A sum of squares for the XXZ model on an open chain of three sites

Each site has a spin ½ with Pauli matrices X, Y, Z, and a string is a product of these. Enclose the lowest eigenvalue E₀ of
  (a) H = X₁X₂ + Y₁Y₂ + 3X₂X₃ + 3Y₂Y₃ − Z₁Z₂ − Z₂Z₃
  (b) H = 4X₁X₂ + 4Y₁Y₂ + 2X₂X₃ + 2Y₂Y₃ − 3Z₁Z₂ + Z₂Z₃
  (c) H = X₁X₂ + Y₁Y₂ + X₂X₃ + Y₂Y₃ + 2Z₁Z₂ + 2Z₂Z₃
  (d) H = −2X₁X₂ − 2Y₁Y₂ − 2X₂X₃ − 2Y₂Y₃ − Z₁Z₂ − Z₂Z₃

Bounds are rounded outwards (lower ones down, upper ones up). Unless stated otherwise, percentages come from the rounded numbers as printed.

(a) Giving each term its own lowest eigenvalue, E₀ ≥ −10. The aim is to write the energy as a constant plus squares A†A, whose means cannot be negative. In A†A, two strings with real coefficients leave a cross term only if they commute, and a relative factor i reverses that. Take
  A₁ = 2 − 7X₁X₂ + 6Y₂Y₃ + 2iZ₁Y₂X₃ − 5iY₁X₂Z₃ − 4iX₁Z₂Y₃ − 5X₁X₃ − 2Z₁Z₃ + 5Y₁Y₃
    A₁†A₁ = 188 + 40X₁X₂ + 88Y₂Y₃ − 4Z₁Z₃ + 120X₂X₃ + 40Y₁Y₂ − 40Z₂Z₃ − 40Z₁Z₂
Let W = A₁†A₁, and compare it with the energy term by term:
operator | coefficient in W | in 40H
X₁X₂ | 40 | 40
Y₁Y₂ | 40 | 40
X₂X₃ | 120 | 120
Y₂Y₃ | 88 | 120
Z₁Z₂ | −40 | −40
Z₂Z₃ | −40 | −40
Z₁Z₃ | −4 | 0
1 | 188 | 0
So 40H = W − 188 + 32Y₂Y₃ + 4Z₁Z₃. As ⟨W⟩ ≥ 0 and no string's mean exceeds 1 in size, E₀ ≥ (−188 − 32 − 4)/40 = −28/5 = −5.6.

For an upper bound, take the state (unnormalized, with Z = 1 on ↑):
  |↑↑↓⟩ − |↑↓↑⟩ + 2|↑↓↓⟩ − 6|↓↑↓⟩ + 7|↓↓↑⟩ on sites 1, 2 and 3, with ⟨X₁X₂⟩ = ⟨Y₁Y₂⟩ = −24/91, ⟨Z₁Z₂⟩ = 9/91, ⟨X₂X₃⟩ = ⟨Y₂Y₃⟩ = −86/91, ⟨Z₂Z₃⟩ = −83/91
This gives ⟨H⟩ = −24/91 − 24/91 + 3·(−86/91) + 3·(−86/91) − 9/91 + 83/91 = −70/13 ≤ −5.3846.

Hence −5.6 ≤ E₀ ≤ −5.3846, a gap of 4.0% of the trial energy's depth below the spectrum's mean (at 0). Numerically (uncertified) E₀ ≈ −5.4031, so the lower bound has 91% of the slack.

(b) Term by term, E₀ ≥ −16. Take
  A₁ = 7Y₂Y₃ − 6iY₁Z₂X₃ − 10iY₁X₂Z₃ − 6iX₁Z₂Y₃ + 3X₁X₃ + 6Y₁Y₃
    A₁†A₁ = 266 + 84X₁X₂ + 84Y₁Y₂ + 120Y₂Y₃ + 36Z₁Z₃ − 36Z₁Z₂ − 36Z₂Z₃ + 120X₂X₃
  A₂ = 6X₁ + 9X₂ + 6iY₁Z₂ + 4iZ₁Y₂ − 5iY₂Z₃
    A₂†A₂ = 194 + 156X₁X₂ − 144Z₁Z₂ + 156Y₁Y₂ + 90Z₂Z₃ − 40Z₁Z₃
Let W = A₁†A₁ + A₂†A₂:
operator | in W | in 60H
X₁X₂ | 84 + 156 = 240 | 240
Y₁Y₂ | 84 + 156 = 240 | 240
X₂X₃ | 120 | 120
Y₂Y₃ | 120 | 120
Z₁Z₂ | −36 − 144 = −180 | −180
Z₂Z₃ | −36 + 90 = 54 | 60
Z₁Z₃ | 36 − 40 = −4 | 0
1 | 266 + 194 = 460 | 0
So 60H = W − 460 + 6Z₂Z₃ + 4Z₁Z₃. Thus E₀ ≥ (−460 − 6 − 4)/60 = −47/6 ≥ −7.8334.

For an upper bound, take the state:
  2|↑↓↓⟩ − 3|↓↑↓⟩ + 3|↓↓↑⟩ on sites 1, 2 and 3, with ⟨X₁X₂⟩ = ⟨Y₁Y₂⟩ = −6/11, ⟨Z₁Z₂⟩ = −2/11, ⟨X₂X₃⟩ = ⟨Y₂Y₃⟩ = −9/11, ⟨Z₂Z₃⟩ = −7/11
This gives ⟨H⟩ = 4·(−6/11) + 4·(−6/11) + 2·(−9/11) + 2·(−9/11) − 3·(−2/11) − 7/11 = −85/11 ≤ −7.7272.

Hence −7.8334 ≤ E₀ ≤ −7.7272, a gap of 1.4% of the trial energy's depth below the spectrum's mean (at 0). Numerically E₀ ≈ −7.7360, so the lower bound has 92% of the slack. Of the unrounded lower bound's slack in the ground state, in shares rounded to add up, the squares in turn hold 10%, 1%, and the leftover terms 89%.

(c) Term by term, E₀ ≥ −8. H is unchanged by the site permutation (1 3). Average the ground state over the group that this generates, and write ≃ between operators that then have equal means. Then H ≃ 2X₁X₂ + 2Y₁Y₂ + 4Z₁Z₂. Take
  A₁ = 3Y₁Z₂X₃ + 8Y₁X₂Z₃ + 7X₁Y₂Z₃ + 3iY₁Y₃
    A₁†A₁ = 131 + 48Y₂Y₃ − 18Z₂Z₃ + 112Z₁Z₂ + 48X₂X₃ ≃ 131 + 48Y₁Y₂ + 94Z₁Z₂ + 48X₁X₂
Let W = A₁†A₁:
operator | in W | in 24H
X₁X₂ | 48 | 48
Y₁Y₂ | 48 | 48
Z₁Z₂ | 94 | 96
1 | 131 | 0
So 24H ≃ W − 131 + 2Z₁Z₂. Thus E₀ ≥ (−131 − 2)/24 = −133/24 ≥ −5.5417.

For an upper bound, take the state:
  |↑↓↓⟩ − 3|↓↑↓⟩ + |↓↓↑⟩ on sites 1, 2 and 3, with ⟨X₁X₂⟩ = ⟨Y₁Y₂⟩ = ⟨X₂X₃⟩ = ⟨Y₂Y₃⟩ = −6/11, ⟨Z₁Z₂⟩ = ⟨Z₂Z₃⟩ = −9/11
This gives ⟨H⟩ = −6/11 − 6/11 − 6/11 − 6/11 + 2·(−9/11) + 2·(−9/11) = −60/11 ≤ −5.4545.

Hence −5.5417 ≤ E₀ ≤ −5.4545, a gap of 1.6% of the trial energy's depth below the spectrum's mean (at 0). Numerically E₀ ≈ −5.4641, so the lower bound has 89% of the slack.

(d) Term by term, E₀ ≥ −10. Average as before. Then H ≃ −4X₁X₂ − 4Y₁Y₂ − 2Z₁Z₂. Take
  A₁ = 2Y₁Y₂ − X₂X₃ + 3Z₁Z₂ − 2iX₁Y₂Z₃ + 4iZ₁X₂Y₃ − 3Z₁Z₃
    A₁†A₁ = 43 − 12X₁X₂ − 24Y₂Y₃ − 18Z₂Z₃ − 12Y₁Y₂ − 24X₂X₃ ≃ 43 − 36X₁X₂ − 36Y₁Y₂ − 18Z₁Z₂
Let W = A₁†A₁:
operator | in W | in 9H
X₁X₂ | −36 | −36
Y₁Y₂ | −36 | −36
Z₁Z₂ | −18 | −18
1 | 43 | 0
So 9H ≃ W − 43. As ⟨W⟩ ≥ 0, E₀ ≥ −43/9 ≥ −4.7778.

For an upper bound, take the state:
  6|↑↑↓⟩ + 7|↑↓↑⟩ − 3|↑↓↓⟩ + 6|↓↑↑⟩ − 4|↓↑↓⟩ − 3|↓↓↑⟩ on sites 1, 2 and 3, with ⟨X₁X₂⟩ = ⟨Y₁Y₂⟩ = ⟨X₂X₃⟩ = ⟨Y₂Y₃⟩ = 108/155, ⟨Z₁Z₂⟩ = ⟨Z₂Z₃⟩ = −13/31
This gives ⟨H⟩ = −2·(108/155) − 2·(108/155) − 2·(108/155) − 2·(108/155) + 13/31 + 13/31 = −734/155 ≤ −4.7354.

Hence −4.7778 ≤ E₀ ≤ −4.7354, a gap of 0.90% of the trial energy's depth below the spectrum's mean (at 0). Numerically E₀ ≈ −4.7446, so the lower bound has 78% of the slack.